Choosing operators to bound an observable: 7 electrons in 5 orbitals of H₂N···H···SH with H1 1.13 Å from N and 1.72 Å from S

The reacting complex H₂N···H···SH, with H1 1.13 Å from N and 1.72 Å from S, in a straight line. We keep 7 electrons in 5 localized ROHF/6-31G orbitals of the doublet, and freeze the other 20. Filled in the mean field: 1 = σ(H1–N), 2 = sp(N), 3 = p(S). Half filled: 4 = p(N) + p(S). Empty: 5 = σ*(H1–N).

Let a_p and b_p remove an up and a down electron from orbital p, and E_pq = a_p†a_q + b_p†b_q. Then H = Σ h_pq E_pq + ½ Σ (pq|rs) (E_pq E_rs − δ_qr E_ps) is defined by these rounded integrals, with h_pq = h_qp and (pq|rs) = (qp|rs) = (rs|pq). Any others are set to zero. That can drop small repulsion integrals, apart from their mean field, which we add to h. With that and the rounding, this H is only a model of the active space. Energies are in millihartree.
h11 = −3090, h22 = −2703, h33 = −2089, h44 = −2238, h55 = −2234, h12 = −161, h13 = 1, h14 = −124, h15 = 79, h23 = −6, h24 = −16, h25 = 99, h45 = 191
(11|11) = 650, (11|22) = 481, (11|33) = 244, (11|44) = 313, (11|55) = 627, (22|22) = 723, (22|33) = 173, (22|44) = 235, (22|55) = 476, (33|33) = 468, (33|44) = 398, (33|55) = 265, (44|44) = 435, (44|55) = 331, (55|55) = 646
(12|12) = 32, (13|13) = 2, (14|14) = 55, (15|15) = 160, (24|24) = 11, (25|25) = 27, (34|34) = 24, (35|35) = 4, (45|45) = 48
(11|12) = 29, (11|14) = 86, (11|15) = 22, (11|24) = −2, (11|25) = −34, (11|45) = −79, (22|12) = 36, (22|14) = 100, (22|15) = −111, (22|24) = −36, (22|25) = −26, (22|45) = −98, (33|12) = −2, (33|14) = −57, (33|15) = 28, (33|23) = −2, (33|24) = 23, (33|25) = −2, (33|45) = 57, (44|14) = −45, (44|15) = 17, (44|23) = −2, (44|24) = 20, (44|25) = −4, (44|45) = 44, (55|12) = 22, (55|14) = 67, (55|15) = 43, (55|24) = −2, (55|25) = −30, (55|45) = −71
(12|14) = 8, (12|15) = −9, (12|24) = 11, (12|25) = −25, (12|45) = −6, (13|34) = −7, (14|15) = −45, (14|24) = −12, (14|25) = −6, (14|45) = −44, (15|23) = 2, (15|24) = 12, (15|25) = 2, (15|45) = 34, (23|34) = 2, (24|25) = −11, (24|45) = 12, (25|45) = 5, (34|35) = 6

E₀ is the lowest energy of this finite-basis H for 7 electrons with total spin 1/2. ⟨H⟩ is linear in the moments γ_pq = ⟨E_pq⟩ and Γ(pq|rs) = ⟨E_pq E_rs⟩ − δ_qr γ_ps, the spin-free one- and two-electron reduced density matrices (RDMs). As H is real, we can take the state to be real, with γ_pq = γ_qp and Γ(pq|rs) = Γ(rs|pq) = Γ(qp|sr). Minimizing ⟨H⟩ over all values of the moments that meet a chosen set of necessary conditions is a semidefinite program, and gives a lower bound (the variational 2-RDM method, or bootstrap).

Our operators are the excitations E_pq, the triplet excitations M_pq = √6 b_p†a_q, the singlet pairs S_pq = b_q a_p + b_p a_q, the triplet pairs T_pq = √6 a_q a_p, the hole pairs S† and T†, and c_p = √2 a_p and c†. The square roots only clear fractions. Averaging a state over all directions of its spin leaves γ and Γ unchanged, so we always do so, for trial states too. Then γ and Γ determine the averages of our operators' products. Normal ordering gives
⟨E_pq†E_rs⟩ = δ_pr γ_qs + Γ(qp|rs)
⟨M_pq†M_rs⟩ = 3δ_pr γ_qs − Γ(qp|rs) − 2Γ(qs|rp)
⟨S_pq†S_rs⟩ = Γ(pr|qs) + Γ(ps|qr)
⟨T_pq†T_rs⟩ = Γ(pr|qs) − Γ(ps|qr)

The N-representability conditions that we impose are:
- Sum rules, two for the number of electrons and one for the total spin: Σ γ_pp = 7, Σ_r Γ(pq|rr) = 6γ_pq and Σ Γ(pq|qp) = −12.
- Box bounds: 0 ≤ γ_pp ≤ 2, 0 ≤ Γ(pp|qq) ≤ 4, and any other γ is within ±1 and Γ within ±2.
- ⟨A†A⟩ ≥ 0 for each single operator A above.
- The square O†O has ⟨O†O⟩ ≥ 0 for every real combination O of the operators in a chosen basis, so that their moment matrix ⟨A†B⟩ is positive semidefinite. It has a block for each type of operator, and the constant 1 counts as type E. Complete blocks give the P (S, T), Q (S†, T†) and G (E, M) conditions.

This H is small enough to diagonalize, so we do that first. To make a trial state, we take the main kets of the exact lowest state, and optimize and round their amplitudes. This trial state, which we don't normalize, gives an upper bound. In its kets, pq creates the singlet pair a_p†b_q† + a_q†b_p†, pp creates a_p†b_p†, and a lone p creates a_p†.
ψ = 200|11 22 33 4⟩ − 18|22 33 55 4⟩ − 12|22 33 45 1⟩ − 9|11 33 44 2⟩ − 7|22 33 44 5⟩ + 6|11 33 45 2⟩ − 5|15 22 33 4⟩ + 4|22 33 44 1⟩ + 4|22 33 55 1⟩ − 3|11 33 55 4⟩ + 3|15 33 44 2⟩ + 2|11 25 33 4⟩ + |14 33 55 2⟩
Its energy is U ≈ −10857.028, and its correlation energy, counted from its first ket, is 22. The orbitals hold 1.98, 2.00, 2.00, 1.00 and 0.03 electrons, each rounded separately. By the gap we mean U minus the lower bound, and by a gain or loss a rise or fall of the lower bound. We also solve with complete blocks beforehand, and use that bound and E₀ to judge our progress and decide when to stop.

We want to bound X = γ15 in the lowest state with this number and spin. It is the density matrix's element between orbitals 1 and 5, and is 0.007 in ψ. That lowest state has ⟨H⟩ ≤ U, so we add that to the conditions, and find the least and the greatest X that they allow. We start from the 67 operators that come nearest to annihilating ψ, add 4 by a greedy search for the energy's bound, and drop 25 that add little to it. That gives this basis:
Complete blocks: S†
Block E: E12, E14, E15, E24, E25, E32, E41, E45, E51, E55
Block M: M11, M12, M14, M15, M21, M22, M24, M45, M55
Block S: S44, S45, S55
Block T†: all but T45†

We first find the interval that complete blocks allow, so that we can stop if ours gets nearly as narrow. At each step we look for single operators or groups of up to three that would rule out the solution at either end, and shortlist them by cheap estimates that use ψ. We try each candidate by solving for both ends again, and keep the one that narrows the interval most per operator. Those that we show or work through are picked afterwards: the winner, the best for each end and for the energy, and a sample that favours the better ones. We give each with the lowest eigenvalue that its block would have at each end's solution, and with what it would gain for the energy's own lower bound. The ends are rounded outwards, and their rises and falls follow from the rounded ends. Choices are made before rounding, and ties or very near ties are broken arbitrarily. Gains, losses and computed bounds follow from the rounded gaps, so a very small gain or loss shows as zero. Moments, matrix entries, weights and other diagnostics are each rounded from unrounded values, so they can disagree in the last digits, or show as zero when small. Numbers are computed in floating point unless they are called proved. Proved bounds are also rounded outwards, and the proof rounds U up. By the minimizer we mean the optimal moments, taken near their analytic centre if they aren't unique.

Step 1. Now −0.156 ≤ X ≤ 0.198, and the gap is 13.19. We try 19 candidates, and show 9.
The solution with the greatest X has Γ(11|15) = 0.22 (0.01 in ψ; coefficient 44 in ⟨H⟩, counting every term with this moment), γ15 = 0.20 (0.01 in ψ; coefficient 158 in ⟨H⟩), γ11 = 1.93, γ55 = 0.061, Γ(11|11) = 1.90, Γ(15|15) = −0.24 and Γ(15|51) = −0.015. For O = E15 − 0.1 E11 + 0.1 E51,
⟨O†O⟩ = [γ55 + Γ(15|51)] + 0.01[γ11 + Γ(11|11)] + 0.01[γ11 + Γ(15|51)] − 0.2[γ15 + Γ(11|15)] + 0.2Γ(15|15) − 0.02Γ(11|15) = 0.046 + 0.038 + 0.019 − 0.084 − 0.048 − 0.004 = −0.033, against 0.039 in ψ.
add | eigenvalue at the least X | at the greatest | rise of the least X | fall of the greatest | gain for the energy
E11 | −0.030 | −0.083 | 0.019 | 0.052 | 0.34
E22 | −0.023 | −0.091 | 0.010 | 0.055 | 0.43
E33 | −0.029 | −0.086 | 0.018 | 0.046 | 0.54
E42 | −0.019 | −0.081 | 0.005 | 0.027 | 2.21
E44 | −0.037 | −0.063 | 0.026 | 0.029 | 0.72
M35 | −0.49 | −0.54 | 0.000 | 0.000 | 0.00
M41 | −0.025 | −0.036 | 0.006 | 0.010 | 0.40
M44 | −0.0040 | −0.032 | 0.001 | 0.006 | 0.09
M51 | −0.051 | −0.10 | 0.015 | 0.032 | 0.29
We keep E11, which counts the electrons in σ(H1–N).

Step 2. Now −0.137 ≤ X ≤ 0.146, and the gap is 12.85. We try 18 candidates, and show 10.
The solution with the least X has Γ(15|24) = −0.209 (−0.03 in ψ; coefficient 24 in ⟨H⟩), γ11 = 1.96, γ22 = 1.93, γ55 = 0.054, Γ(15|15) = −0.202, Γ(15|42) = 0.00, Γ(15|51) = −0.006 and Γ(24|42) = −1.03. For O = E15 + 0.2 E42 + 0.1 E51,
⟨O†O⟩ = [γ55 + Γ(15|51)] + 0.04[γ22 + Γ(24|42)] + 0.01[γ11 + Γ(15|51)] + 0.4Γ(15|24) + 0.2Γ(15|15) + 0.04Γ(15|42) = 0.048 + 0.036 + 0.020 − 0.084 − 0.040 + 0.000 = −0.020, against 0.031 in ψ.
add | at the least | at the greatest | rise | fall | energy
1 | −0.0055 | −0.0089 | 0.005 | 0.013 | 0.92
E31, E42, E54 | −0.055 | −0.060 | 0.024 | 0.023 | 3.98
E33 | −0.0079 | −0.011 | 0.005 | 0.008 | 0.86
E42 | −0.045 | −0.036 | 0.016 | 0.013 | 2.08
E42, E44, E54 | −0.059 | −0.061 | 0.040 | 0.040 | 6.26
E54 | −0.011 | −0.015 | 0.006 | 0.011 | 1.98
M35 | −0.44 | −0.32 | 0.000 | 0.000 | 0.00
M51 | −0.025 | −0.015 | 0.005 | 0.001 | 0.28
S11 | −0.034 | −0.027 | 0.003 | 0.003 | 0.89
S14 | −0.014 | −0.012 | 0.001 | 0.000 | 0.20
We keep E42, which moves an electron from sp(N) to p(N) + p(S).

Step 3. Now −0.121 ≤ X ≤ 0.133, and the gap is 10.77. We try 22 candidates, and show 10.
The solution with the greatest X has Γ(35|54) = −0.24 (0.00 in ψ; coefficient 0 in ⟨H⟩), γ55 = 0.05, Γ(35|53) = −0.05 and Γ(45|54) = 0.00. For O = E35 + 0.9 E45,
⟨O†O⟩ = [γ55 + Γ(35|53)] + 0.81[γ55 + Γ(45|54)] + 1.8Γ(35|54) = 0.00 + 0.04 − 0.43 = −0.39, against 0.016 in ψ.
add | at the least | at the greatest | rise | fall | energy
1 | −0.0081 | −0.010 | 0.007 | 0.018 | 1.11
E35 | −0.039 | −0.24 | 0.000 | 0.001 | 0.02
E35, E44 | −0.063 | −0.25 | 0.009 | 0.011 | 1.16
E44 | −0.026 | −0.024 | 0.008 | 0.010 | 1.08
E54 | −0.010 | −0.0090 | 0.007 | 0.010 | 1.89
M44 | −0.0047 | −0.0029 | 0.001 | 0.001 | 0.17
M51 | −0.014 | −0.021 | 0.002 | 0.003 | 0.49
S11 | −0.038 | −0.035 | 0.006 | 0.005 | 1.05
S14 | −0.017 | −0.025 | 0.001 | 0.002 | 0.39
T35, T45 | 0.087 | −0.13 | 0.000 | 0.000 | 0.00
We keep the constant.

Step 4. Now −0.114 ≤ X ≤ 0.115, and the gap is 9.66. We try 24 candidates, and show 8.
The solution with the greatest X has Γ(35|54) = −0.26 (0.00 in ψ; coefficient 0 in ⟨H⟩), Γ(33|55) = 0.09, Γ(34|55) = 0.00, Γ(35|53) = −0.05, Γ(44|55) = 0.06 and Γ(45|54) = 0.00. For O = T45 − 0.9 T35,
⟨O†O⟩ = [Γ(44|55) − Γ(45|54)] + 0.81[Γ(33|55) − Γ(35|53)] − 1.8[Γ(34|55) − Γ(35|54)] = 0.06 + 0.11 − 0.47 = −0.30, against 0.094 in ψ.
add | at the least | at the greatest | rise | fall | energy
E21 | −0.013 | −0.0045 | 0.005 | 0.001 | 0.68
E22 | −0.018 | −0.010 | 0.011 | 0.012 | 2.05
E54 | −0.015 | −0.012 | 0.017 | 0.015 | 3.19
M34 | −0.013 | −0.44 | 0.002 | 0.000 | 0.07
M43 | −0.00037 | −0.069 | 0.000 | 0.000 | 0.00
S14 | −0.020 | −0.011 | 0.002 | 0.001 | 0.29
S15 | −0.0077 | −0.0092 | 0.001 | 0.001 | 0.13
T35, T45 | 0.084 | −0.17 | 0.000 | 0.000 | 0.00
We keep E54, which moves an electron from p(N) + p(S) to σ*(H1–N).

Step 5. Now −0.097 ≤ X ≤ 0.100, and the gap is 6.47. We try 25 candidates, and show 7.
The solution with the greatest X has Γ(35|54) = −0.129 (0.00 in ψ; coefficient 0 in ⟨H⟩), Γ(33|55) = 0.08, Γ(34|55) = −0.001, Γ(35|53) = −0.04, Γ(44|55) = 0.052 and Γ(45|54) = −0.002. For O = T45 − 0.8 T35,
⟨O†O⟩ = [Γ(44|55) − Γ(45|54)] + 0.64[Γ(33|55) − Γ(35|53)] − 1.6[Γ(34|55) − Γ(35|54)] = 0.054 + 0.077 − 0.205 = −0.074, against 0.081 in ψ.
add | at the least | at the greatest | rise | fall | energy
E22 | −0.012 | −0.0080 | 0.011 | 0.009 | 1.39
M25 | −0.00036 | −0.0065 | 0.000 | 0.000 | 0.00
M41 | −0.011 | −0.0038 | 0.003 | 0.000 | 0.46
S11, S14, S34 | −0.022 | −0.041 | 0.000 | 0.003 | 0.21
S11, S34 | −0.015 | −0.037 | 0.000 | 0.002 | 0.13
T35, T45 | 0.079 | −0.043 | 0.000 | 0.000 | 0.00
c2†, c3†, c4† | 0.0009 | −0.00022 | 0.000 | 0.000 | 0.00
We keep E22, which counts the electrons in sp(N).

Step 6. Now −0.086 ≤ X ≤ 0.091, and the gap is 5.08. We try 29 candidates, and show 7.
The solution with the greatest X has Γ(15|15) = −0.21 (−0.18 in ψ; coefficient 160 in ⟨H⟩) and Γ(15|44) = 0.09 (0.00 in ψ; coefficient 34 in ⟨H⟩). For A = M15, B = M51 and C = M44,
⟨A†A⟩ = 3γ55 − 2Γ(11|55) − Γ(15|51) = 0.071
⟨A†B⟩ = −3Γ(15|15) = 0.635, ⟨B†B⟩ = 3γ11 − 2Γ(11|55) − Γ(15|51) = 5.87
⟨A†C⟩ = −2Γ(14|45) − Γ(15|44) = −0.223, ⟨B†C⟩ = −2Γ(14|45) − Γ(15|44) = −0.22, ⟨C†C⟩ = 3γ44 − 3Γ(44|44) = 2.95
So O = A − 0.1B + 0.07C has ⟨O†O⟩ = −0.011, against 0.0067 in ψ.
add | at the least | at the greatest | rise | fall | energy
E21 | −0.0028 | −0.0023 | 0.003 | 0.001 | 0.26
E52 | −0.0019 | −0.0020 | 0.003 | 0.002 | 0.35
M33 | −0.0026 | −0.0034 | 0.001 | 0.001 | 0.19
M34, M44, M51 | −0.10 | −0.014 | 0.013 | 0.006 | 1.01
M44, M51 | −0.017 | −0.013 | 0.013 | 0.006 | 1.01
M51 | −0.015 | −0.0054 | 0.006 | 0.001 | 0.53
S11 | −0.028 | −0.028 | 0.002 | 0.005 | 0.33
We keep M44 and M51.

Step 7. Now −0.073 ≤ X ≤ 0.085, and the gap is 4.07. We try 22 candidates, and show 7.
The solution with the greatest X has Γ(45|45) = −0.0333 (0.001 in ψ; coefficient 48 in ⟨H⟩), Γ(15|55) = −0.0100 (−0.001 in ψ; coefficient 86 in ⟨H⟩), Γ(11|55) = 0.010, Γ(14|54) = 0.0020, Γ(15|51) = 0.001, Γ(44|44) = 0.049 and Γ(55|55) = 0.0265. For O = S15 + S55 + 0.6 S44,
⟨O†O⟩ = [Γ(11|55) + Γ(15|51)] + 2Γ(55|55) + 0.72Γ(44|44) + 4Γ(15|55) + 2.4Γ(14|54) + 2.4Γ(45|45) = 0.0110 + 0.0530 + 0.0353 − 0.0400 + 0.0048 − 0.0799 = −0.0158, against 0.042 in ψ.
add | at the least | at the greatest | rise | fall | energy
E13 | −0.0022 | −0.0027 | 0.001 | 0.000 | 0.08
E31, E35, E44 | −0.030 | −0.012 | 0.004 | 0.001 | 0.28
E33 | −0.013 | −0.0059 | 0.004 | 0.000 | 0.21
M33 | −0.0070 | −0.0065 | 0.002 | 0.001 | 0.24
M54 | −0.0052 | −0.010 | 0.002 | 0.006 | 0.42
S15 | −0.0084 | −0.0090 | 0.001 | 0.002 | 0.00
S35 | −0.031 | −0.015 | 0.000 | 0.000 | 0.00
We keep M54, which moves an electron from p(N) + p(S) to σ*(H1–N) and flips its spin.

Step 8. Now −0.0708 ≤ X ≤ 0.0783, and the gap is 3.65. We try 19 candidates, and show 8.
The solution with the least X has Γ(14|45) = 0.15 (0.09 in ψ; coefficient −88 in ⟨H⟩) and Γ(15|15) = −0.194 (−0.177 in ψ; coefficient 160 in ⟨H⟩). For A = M15, B = M51, C = M44 and D = M41,
⟨A†A⟩ = 3γ55 − 2Γ(11|55) − Γ(15|51) = 0.07196
⟨A†B⟩ = −3Γ(15|15) = 0.5818, ⟨B†B⟩ = 3γ11 − 2Γ(11|55) − Γ(15|51) = 5.891
⟨A†C⟩ = −2Γ(14|45) − Γ(15|44) = −0.1995, ⟨B†C⟩ = −2Γ(14|45) − Γ(15|44) = −0.200, ⟨C†C⟩ = 3γ44 − 3Γ(44|44) = 2.88
⟨A†D⟩ = −3Γ(14|15) = −0.1005, ⟨B†D⟩ = −2Γ(11|45) − Γ(14|51) = 0.074, ⟨C†D⟩ = 3γ14 − 3Γ(14|44) = −0.01, ⟨D†D⟩ = 3γ11 − 2Γ(11|44) − Γ(14|41) = 2.85
So O = A − 0.1B + 0.06C + 0.04D has ⟨O†O⟩ = −0.00078, against 0.0026 in ψ.
add | at the least | at the greatest | rise | fall | energy
E21 | −0.00020 | −0.00094 | 0.0007 | 0.0020 | 0.15
E31, E35, E44 | −0.040 | −0.034 | 0.0050 | 0.0020 | 0.35
E33 | −0.012 | −0.010 | 0.0043 | 0.0013 | 0.28
E35, E44 | −0.033 | −0.031 | 0.0048 | 0.0017 | 0.32
E44 | −0.012 | −0.010 | 0.0043 | 0.0013 | 0.28
M41 | −0.0064 | −0.0035 | 0.0033 | 0.0028 | 0.31
S11 | −0.026 | −0.024 | 0.0022 | 0.0030 | 0.26
S35 | −0.044 | −0.036 | 0.0000 | 0.0000 | 0.00
We keep M41, which moves an electron from σ(H1–N) to p(N) + p(S) and flips its spin.

Step 9. Now −0.0675 ≤ X ≤ 0.0755, and the gap is 3.34. We try 20 candidates, and show 9.
The solution with the least X has Γ(15|44) = −0.09 (0.00 in ψ; coefficient 34 in ⟨H⟩). For A = E15, B = E44, C = E22 and D = E51,
⟨A†A⟩ = γ55 + Γ(15|51) = 0.0274
⟨A†B⟩ = Γ(15|44) = −0.0939, ⟨B†B⟩ = γ44 + Γ(44|44) = 1.114
⟨A†C⟩ = Γ(15|22) = −0.130, ⟨B†C⟩ = Γ(22|44) = 2.052, ⟨C†C⟩ = γ22 + Γ(22|22) = 3.96
⟨A†D⟩ = Γ(15|15) = −0.192, ⟨B†D⟩ = Γ(15|44) = −0.094, ⟨C†D⟩ = Γ(15|22) = −0.13, ⟨D†D⟩ = γ11 + Γ(15|51) = 1.97
So O = A + 0.5B − 0.2C + 0.1D has ⟨O†O⟩ = −0.011, against 0.014 in ψ.
add | at the least | at the greatest | rise | fall | energy
E13 | −0.0027 | −0.0039 | 0.0016 | 0.0010 | 0.13
E21 | −0.00010 | −0.0015 | 0.0003 | 0.0019 | 0.10
E31, E35 | −0.027 | −0.024 | 0.0050 | 0.0026 | 0.35
E44 | −0.012 | −0.011 | 0.0047 | 0.0021 | 0.31
M35 | −0.041 | −0.076 | 0.0000 | 0.0001 | 0.02
S11 | −0.024 | −0.024 | 0.0013 | 0.0032 | 0.23
S11, S35 | −0.045 | −0.059 | 0.0013 | 0.0032 | 0.23
S15 | −0.0064 | −0.0077 | 0.0003 | 0.0017 | 0.01
S34 | −0.0090 | −0.0057 | 0.0000 | 0.0000 | 0.00
We keep E44, which counts the electrons in p(N) + p(S).

Step 10. Now −0.0628 ≤ X ≤ 0.0734, and the gap is 3.03. We try 14 candidates, and show 6.
The solution with the greatest X has Γ(45|45) = −0.033 (0.001 in ψ; coefficient 48 in ⟨H⟩), Γ(11|11) = 1.96, Γ(14|14) = 0.00, Γ(15|15) = −0.195, Γ(44|44) = 0.047 and Γ(55|55) = 0.026. For O = S55 + 0.6 S44 + 0.1 S11,
⟨O†O⟩ = 2Γ(55|55) + 0.72Γ(44|44) + 0.02Γ(11|11) + 2.4Γ(45|45) + 0.4Γ(15|15) + 0.24Γ(14|14) = 0.052 + 0.034 + 0.039 − 0.079 − 0.078 + 0.000 = −0.032, against 0.011 in ψ.
add | at the least | at the greatest | rise | fall | energy
E35 | −0.034 | −0.026 | 0.0007 | 0.0006 | 0.06
E52 | −0.0016 | −0.0020 | 0.0013 | 0.0017 | 0.15
M33 | −0.0021 | −0.0029 | 0.0005 | 0.0010 | 0.08
M52 | −0.0010 | −0.0026 | 0.0010 | 0.0015 | 0.13
S11 | −0.022 | −0.023 | 0.0025 | 0.0036 | 0.28
S35 | −0.037 | −0.025 | 0.0000 | 0.0001 | 0.01
We keep S11, which takes a singlet pair from σ(H1–N).

Step 11. Now −0.0603 ≤ X ≤ 0.0698, and the gap is 2.747. We try 15 candidates, and show 10.
The solution with the greatest X has Γ(25|52) = −0.029 (−0.025 in ψ; coefficient 27 in ⟨H⟩) and Γ(25|25) = −0.061 (−0.029 in ψ; coefficient 27 in ⟨H⟩). For A = E25, B = E15 and C = E52,
⟨A†A⟩ = γ55 + Γ(25|52) = 0.00202
⟨A†B⟩ = Γ(15|52) = −0.0046, ⟨B†B⟩ = γ55 + Γ(15|51) = 0.028
⟨A†C⟩ = Γ(25|25) = −0.0612, ⟨B†C⟩ = Γ(15|25) = 0.028, ⟨C†C⟩ = γ22 + Γ(25|52) = 1.96
So O = A + 0.1B + 0.03C has ⟨O†O⟩ = −0.00036, against 0.0010 in ψ.
add | at the least | at the greatest | rise | fall | energy
E13 | −0.0013 | −0.00071 | 0.0001 | 0.0001 | 0.013
E21 | −0.00066 | −0.0020 | 0.0002 | 0.0021 | 0.092
E23 | −0.0028 | −0.0022 | 0.0002 | 0.0002 | 0.019
E52 | −0.0017 | −0.0021 | 0.0013 | 0.0017 | 0.142
M33 | −0.0019 | −0.0035 | 0.0005 | 0.0011 | 0.077
M35 | −0.042 | −0.023 | 0.0000 | 0.0001 | 0.010
M52 | −0.0010 | −0.0028 | 0.0011 | 0.0016 | 0.125
S22 | −0.0022 | −0.0028 | 0.0004 | 0.0006 | 0.043
S35 | −0.030 | −0.012 | 0.0000 | 0.0000 | 0.001
T45† | −0.0065 | −0.0086 | 0.0006 | 0.0009 | 0.058
We keep E52, which moves an electron from sp(N) to σ*(H1–N).

Step 12. Now −0.0590 ≤ X ≤ 0.0681, and the gap is 2.605. We try 16 candidates, and show 10.
The solution with the greatest X has Γ(13|45) = 0.011 (0.000 in ψ; coefficient 0 in ⟨H⟩) and γ15 = 0.07 (0.01 in ψ; coefficient 158 in ⟨H⟩). For A = E31, B = E45 and C = E41,
⟨A†A⟩ = γ11 + Γ(13|31) = 0.0041
⟨A†B⟩ = Γ(13|45) = 0.0110, ⟨B†B⟩ = γ55 + Γ(45|54) = 0.0287
⟨A†C⟩ = Γ(13|41) = 0.023, ⟨B†C⟩ = γ15 + Γ(14|45) = 0.140, ⟨C†C⟩ = γ11 + Γ(14|41) = 0.97
So O = A − 0.7B + 0.1C has ⟨O†O⟩ = −0.0025, against 0.0057 in ψ.
add | at the least | at the greatest | rise | fall | energy
M33 | −0.0020 | −0.0033 | 0.0006 | 0.0011 | 0.077
E21 | −0.0010 | −0.0015 | 0.0005 | 0.0012 | 0.068
E23 | −0.0029 | −0.0025 | 0.0003 | 0.0003 | 0.026
E31 | −0.00020 | −0.0049 | 0.0000 | 0.0001 | 0.006
E35 | −0.032 | −0.028 | 0.0006 | 0.0004 | 0.042
M25 | −0.0044 | −0.0023 | 0.0009 | 0.0002 | 0.042
M31 | −0.0048 | −0.0031 | 0.0000 | 0.0001 | 0.015
M34 | −0.048 | −0.039 | 0.0001 | 0.0001 | 0.011
M52 | −0.00058 | −0.0017 | 0.0007 | 0.0009 | 0.062
T45† | −0.0078 | −0.013 | 0.0007 | 0.0008 | 0.061
We keep M33, which flips the spin in p(S).

Step 13. Now −0.0584 ≤ X ≤ 0.0670, and the gap is 2.528. We try 16 candidates, and show 6.
The solution with the least X has Γ(35|55) = 0.033 (0.000 in ψ; coefficient 0 in ⟨H⟩), Γ(35|54) = 0.037 (0.00 in ψ; coefficient 0 in ⟨H⟩), Γ(33|55) = 0.053, Γ(34|55) = 0.008, Γ(35|53) = −0.030, Γ(44|55) = 0.04, Γ(45|54) = −0.02, Γ(45|55) = −0.002 and Γ(55|55) = 0.024. For O = S35 − 0.7 S45 − 0.7 S55,
⟨O†O⟩ = [Γ(33|55) + Γ(35|53)] + 0.49[Γ(44|55) + Γ(45|54)] + 0.98Γ(55|55) − 1.4[Γ(34|55) + Γ(35|54)] − 2.8Γ(35|55) + 1.96Γ(45|55) = 0.023 + 0.010 + 0.024 − 0.063 − 0.092 − 0.004 = −0.102, against 0.043 in ψ.
add | at the least | at the greatest | rise | fall | energy
E13 | −0.0010 | −0.00068 | 0.0001 | 0.0001 | 0.008
E21 | −0.0010 | −0.0013 | 0.0003 | 0.0010 | 0.054
E23 | −0.0022 | −0.0016 | 0.0002 | 0.0003 | 0.021
M25 | −0.0034 | −0.0020 | 0.0007 | 0.0003 | 0.026
M52 | −0.00063 | −0.0016 | 0.0009 | 0.0009 | 0.063
S35 | −0.067 | −0.057 | 0.0001 | 0.0001 | 0.014
We keep M52, which moves an electron from sp(N) to σ*(H1–N) and flips its spin.

Step 14. Now −0.0575 ≤ X ≤ 0.0661, and the gap is 2.465. We try 15 candidates, and show 8.
The solution with the greatest X has Γ(22|55) = 0.056 (0.048 in ψ). For A = M25, B = M44 and C = M52,
⟨A†A⟩ = 3γ55 − 2Γ(22|55) − Γ(25|52) = 0.0066
⟨A†B⟩ = −2Γ(24|45) − Γ(25|44) = 0.107, ⟨B†B⟩ = 3γ44 − 3Γ(44|44) = 2.93
⟨A†C⟩ = −3Γ(25|25) = 0.155, ⟨B†C⟩ = −2Γ(24|45) − Γ(25|44) = 0.11, ⟨C†C⟩ = 3γ22 − 2Γ(22|55) − Γ(25|52) = 5.90
So O = A − 0.04B − 0.03C has ⟨O†O⟩ = −0.0010, against 0.0027 in ψ.
add | at the least | at the greatest | rise | fall | energy
E13 | −0.0010 | −0.00082 | 0.0001 | 0.0001 | 0.009
E21 | −0.00087 | −0.0013 | 0.0003 | 0.0007 | 0.041
E35 | −0.056 | −0.050 | 0.0005 | 0.0004 | 0.035
M23 | −0.0016 | −0.0016 | 0.0002 | 0.0003 | 0.021
M25 | −0.0045 | −0.0054 | 0.0012 | 0.0014 | 0.099
M31 | −0.0069 | −0.0032 | 0.0001 | 0.0002 | 0.019
M35 | −0.11 | −0.083 | 0.0002 | 0.0002 | 0.021
S14 | −0.0010 | −0.0017 | 0.0001 | 0.0003 | 0.019
We keep M25, which moves an electron from σ*(H1–N) to sp(N) and flips its spin.

We have added 15 operators. We stop here, because little is left to gain in this way. A greedy search for the energy's bound, in which we allow larger groups, would have added the constant, E11, E21, E33, E42, E44, E52, E54, M33, M41, M44, M51, M52, M54 and S11 instead.
basis | least X | greatest X | energy's gap
chosen for X | −0.057 | 0.065 | 2.366
chosen for the energy | −0.058 | 0.066 | 2.424
complete | −0.053 | 0.061 | 2.060

For a proof, we bound H + fX from below with our basis, where 1/|f| is about the multiplier of the energy condition at each end. The certificates, rounded to rational numbers and verified in exact arithmetic, prove that in every state with this number and spin:
⟨H⟩ + 78X ≥ −10861.42, so ⟨H⟩ ≤ −10857.02 gives X ≥ −0.057.
⟨H⟩ − 79X ≥ −10862.14, so ⟨H⟩ ≤ −10857.02 gives X ≤ 0.065.
So we have proved −0.057 ≤ X ≤ 0.065 in the lowest state of this H with this number and spin. The exact state from our earlier diagonalization has X ≈ 0.004.